Replacing the long-range repulsion in a C₁₂H₁₂ hydrocarbon with one hexagon by a short-range lower bound

The molecule is C₁₂H₁₂, with the SMILES C=CC=Cc1cccc(C=C)c1. Its 12 carbons, numbered in that order, have one π orbital each, and the 12 bonds are 1–2–…–11, 5–12 and 9–12. The Hamiltonian is H = −Σ tᵢⱼhᵢⱼ + U Σ nᵢ↑nᵢ↓ + Σ Vᵢⱼ(nᵢ − 1)(nⱼ − 1), where hᵢⱼ = Σσ (c†ᵢσ cⱼσ + h.c.) hops along a bond. The hopping tᵢⱼ is 2.6 eV on 1–2, 3–4 and 10–11, 2.2 eV on 2–3, 4–5 and 9–10, and 2.4 eV on the other bonds, with U = 11.13 eV. The geometry is idealized as flat, with bonds of 1.4 Å, regular rings, radial bonds from the rings and 120° angles in the chains; 1–2–3–4, 2–3–4–5, 3–4–5–12 and 12–9–10–11 are trans. The last sum has each pair of atoms once. At r Å apart, Vᵢⱼ is the Mataga–Nishimoto form U/(1 + Ur/14.4) rounded to 0.01 eV, which at the shortest distances gives 5.35 eV at 1.40 Å, 3.87 eV at 2.425 Å and 3.52 eV at 2.80 Å.

E₀ is the lowest energy of this finite Pariser–Parr–Pople model with 12 π electrons. How much of the repulsion can a short-range model keep, while staying below it as an operator?

Bounds are rounded outwards (lower ones down, upper ones up), and the uniform repulsion W is rounded down. Errors come from the printed numbers.

Up to one-body terms the repulsion is ½Σᵢⱼ Vᵢⱼnᵢnⱼ, with Vᵢᵢ = U. Some of its rows are:
atom 1: 11.13, 5.35, 3.87, 2.88, 2.34, 2.27, 1.87, 1.65, 1.68, 1.47, 1.31, 1.95
atom 2: 5.35, 11.13, 5.35, 3.87, 2.88, 2.62, 2.09, 1.87, 1.95, 1.68, 1.47, 2.34
atom 3: 3.87, 5.35, 11.13, 5.35, 3.87, 3.52, 2.62, 2.27, 2.34, 1.95, 1.68, 2.88
atom 4: 2.88, 3.87, 5.35, 11.13, 5.35, 3.87, 2.88, 2.62, 2.88, 2.34, 1.95, 3.87
atom 5: 2.34, 2.88, 3.87, 5.35, 11.13, 5.35, 3.87, 3.52, 3.87, 2.88, 2.34, 5.35
atom 6: 2.27, 2.62, 3.52, 3.87, 5.35, 11.13, 5.35, 3.87, 3.52, 2.62, 2.27, 3.87

Put xᵢ = nᵢ − 1, so that Σxᵢ = 0; all eigenvalues below are on such neutral vectors. If V − W is positive semidefinite on them, dropping ½x·(V − W)x can only lower the energy. This is Onsager's argument, and it leaves the repulsion W and a one-body potential. The simpler model's ground state, tried in the full H, also gives an upper bound. A uniform on-site W can be as large as V's least eigenvalue, 4.538 eV, whose charge pattern is (0.02, −0.04, 0.12, −0.20, 0.46, −0.35, 0.32, −0.35, 0.46, −0.19, 0.10, −0.36). With W = 4.53 eV, the dropped term's mean in H's numerical ground state is spread over V's eigenvectors as follows.

eigenvalue v | ⟨x²⟩ along it | ½(v − 4.53)⟨x²⟩
4.538 | 0.6352 | 0.003
4.837 | 0.5144 | 0.079
5.144 | 0.4845 | 0.149
5.303 | 0.4619 | 0.179
5.682 | 0.4632 | 0.267
6.021 | 0.4482 | 0.334
7.176 | 0.2272 | 0.301
8.079 | 0.1807 | 0.321
9.853 | 0.1694 | 0.451
12.275 | 0.0757 | 0.293
17.658 | 0.0357 | 0.234

A small semidefinite program then chooses, for each of three ranges, a W that is positive semidefinite on neutral vectors and makes that mean nearly least, and V − W ⪰ 0 is checked exactly after rounding. The longest-ranged W is not shown. The table has each entry where some W isn't 0.

atom or pair | V | W on-site | W up to one bond
1 | 11.13 | 7.02 | 7.14
2 | 11.13 | 4.04 | 6.17
3 | 11.13 | 4.75 | 5.53
4 | 11.13 | 5.62 | 5.79
5 | 11.13 | 3.12 | 6.12
6 | 11.13 | 4.93 | 6.38
7 | 11.13 | 4.58 | 6.96
8 | 11.13 | 4.88 | 6.45
9 | 11.13 | 3.21 | 5.89
10 | 11.13 | 5.04 | 6.85
11 | 11.13 | 5.96 | 7.40
12 | 11.13 | 6.10 | 5.66
1–2 | 5.35 | 0 | 1.07
2–3 | 5.35 | 0 | 0.54
3–4 | 5.35 | 0 | 0.38
4–5 | 5.35 | 0 | 0.82
5–6 | 5.35 | 0 | 0.88
5–12 | 5.35 | 0 | 0.79
6–7 | 5.35 | 0 | 1.18
7–8 | 5.35 | 0 | 1.25
8–9 | 5.35 | 0 | 0.79
9–10 | 5.35 | 0 | 0.85
9–12 | 5.35 | 0 | 0.71
10–11 | 5.35 | 0 | 1.58

Each interacting model's energy is certified by Barta's inequality in Lieb's cone of spin-reflection-positive states, in about 13 s. The best determinant found, which breaks spin symmetry with |n↑ − n↓| up to 0.60, gives −19.840 eV, which is 3.047 eV above the last row's upper bound. Errors are measured from that bound, as shares of this correlation energy.

W | largest eigenvalue of V − W | dropped term's mean in H's state | Σ⟨nᵢ↑nᵢ↓⟩ in the simpler model | E₀ ≥ | E₀ ≤ | lower bound's error
none (Hartree) | 17.66 | 10.981 | 3.00 | −37.412 | −19.276 | 477%
uniform on-site | 13.13 | 2.611 | 2.13 | −25.812 | −22.518 | 96%
on-site | 12.71 | 2.005 | 2.04 | −25.145 | −22.590 | 74%
up to one bond | 9.86 | 0.904 | 1.95 | −23.849 | −22.822 | 32%
up to two bonds | 6.74 | 0.396 | 1.89 | −23.301 | −22.868 | 14%
all of V | 0.00 | 0.000 | 1.85 | −22.888 | −22.887 | –

Cutting V off in the fluctuations x, while keeping the one-body potential, isn't safe. Taking U alone or U and the bonds' Vᵢⱼ as W leaves least eigenvalues of −6.59 and −8.41 eV in V − W, and gives energies of about −15.549 and −23.478 eV, the first of which is above E₀.